Delsarte–Yudin bounds for 94 pure states on ℂP³ with the softened repulsion 1/(r² + 0.15)²

N = 94 pure states of a system with 4 levels act as classical particles. Unit vectors x and y have the distance r = √(1 − |⟨x,y⟩|²). The energy E sums 1/(r² + 0.15)² over all 4371 pairs, and E₀ is its minimum.

Bounds are rounded outwards (lower ones down, upper ones up). Gaps come from the printed bounds, and shares of the gap are rounded so that they add up.

With t = |⟨x,y⟩|², a pair has f(t) = 1/(1.15 − t)². The zonal polynomials of ℂP³ are P₁ = (4t − 1)/3, P₂ = (15t² − 10t + 1)/6, P₃ = (56t³ − 63t² + 18t − 1)/10, P₄ = (210t⁴ − 336t³ + 168t² − 28t + 1)/15, … By the addition theorem, each structure factor S_k = 1 + (1/47) Σ_pairs P_k(t) is a sum of squares. For h = Σ c_k P_k,
E = 4418 c₀ − 47 h(1) + Σ_pairs (f − h) + 47 Σ_(k≥1) c_k S_k,
so E₀ ≥ 4418 c₀ − 47 h(1) if h ≤ f and c₁, c₂, … ≥ 0.

Where should h touch f? The uniform moments are ⟨t^j⟩ = 1/4, 1/10, 1/20, 1/35, … If S₁ to S_m vanished, a particle's 93 partners would have Σ t^j = 94⟨t^j⟩ − 1 = 45/2, 42/5, 37/10, 59/35, … up to j = m. Rule m, the Gauss or Radau quadrature for these sums, puts w partners at each root t of a polynomial. As f's derivatives are nonnegative, its Hermite interpolant there is an h ≤ f. Each has c_k ≥ 0, and proves E₀ ≥ 47 Σ w f. The last column is the rule's own 1 + Σ w P_(m+1)(t), which no real configuration can make negative. All entries are calculated from the unrounded t and w.
m | polynomial | t (w) | f(t) | lower bound | S_(m+1)
1 | 62t − 15 | 0.242 (93) | 1.213 | 5300 | −7.4
2 | t(75t − 28) | 0 (32.73), 0.373 (60.27) | 0.7561, 1.658 | 5859 | −3.2
3 | 195t² − 110t + 9 | 0.099 (56.71), 0.465 (36.29) | 0.9058, 2.130 | 6047.4 | 0.19
At m = 4 the rule needs w = −8.1 at t = 0. Rule 3 has S₅ = 3.0, S₆ = −0.015, S₇ = 0.67, S₈ = 1.5, S₉ = 0.87.

For an explicit h of degree 3, round the nodes to 0.1, 0.1, 0.45, 0.45 (doubled where h is tangent). Calculated unrounded and shown to 4 decimals, f's divided differences are
order 0: 0.907, 0.907, 2.0408, 2.0408
order 1: 1.7277, 3.2394, 5.8309
order 2: 4.3192, 7.4043
order 3: 8.8147
h = 0.907 + 1.7277(t − 0.1) + 4.3192(t − 0.1)² + 8.8147(t − 0.1)²(t − 0.45)
= 0.7378 + 1.7453t − 1.4103t² + 8.8147t³
= 1.4738 + 3.4371 P₁ + 3.4025 P₂ + 1.574 P₃.
Here f − h = (t − 0.1)²(t − 0.45)² f⁽⁴⁾(ξ)/24 ≥ 0, h(1) = 9.8874 and E₀ ≥ 6046.

Rule 3 violates S₆ ≥ 0. Linear programs go further, with h ≤ f proved in interval arithmetic.
degree | k > 3 held at S_k ≈ 0 | nearest shells t (w) with w ≥ 0.01, uncertified | lower bound | next S_k ≤ −0.002 (k ≤ 16) | seconds
6 | 6 | 0 (0.15), 0.1 (56.6), 0.465 (36.25) | 6047.5 | – | 0.03

The best of 1000 numerical descents has, numerically, 94 inequivalent sites, with t from 0.0003 to 0.593. Its verified energy gives 6047.5 ≤ E₀ ≤ 6070.7. Random positions average 6810.5, so the correlation energy (the amount that the upper bound saves) is 739.8. Relative to the correlation energy, the gap is 104% at degree 1, 29% at 2, 3.1% at 3 and 3.1% at 6.

Of the remaining gap of 23.2, Σ (f − h) supplies 70.7% (all shares are uncertified, and from unrounded values). Here the trial's pairs are assigned to the relaxed optimum's nearest shell in t:
r | partners, relaxed | partners, trial | share of gap
0.731 | 36.3 | 34.94 | 51.5%
0.949 | 56.6 | 50.38 | 17.7%
1.000 | 0.15 | 7.68 | 1.5%
The S_k supply 29.3%. Forbidding P_k at degree 6 adds the last column to the relative gap. A 0 means zero within the solvers' tolerance.
k | c_k | relaxed S_k | trial S_k | share of gap | loss
1 | 3.43 | 0 | 7.9×10⁻⁵ | 0.1% | 315%
2 | 3.42 | 0 | 0.0019 | 1.3% | 90%
3 | 1.52 | 0 | 0.014 | 4.2% | 23%
4 | 0 | 0.20 | 0.64 | 0% | 0
5 | 0 | 3.0 | 2.2 | 0% | 0
6 | 0.206 | 0 | 0.57 | 23.7% | 0.019%

No slack term can exceed the gap, so a ground state has every r ≥ 0.15 (by interval bounds on the last f − h; the trial's least is 0.638) and S₁ ≤ 23.2/(47c₁) ≤ 0.15.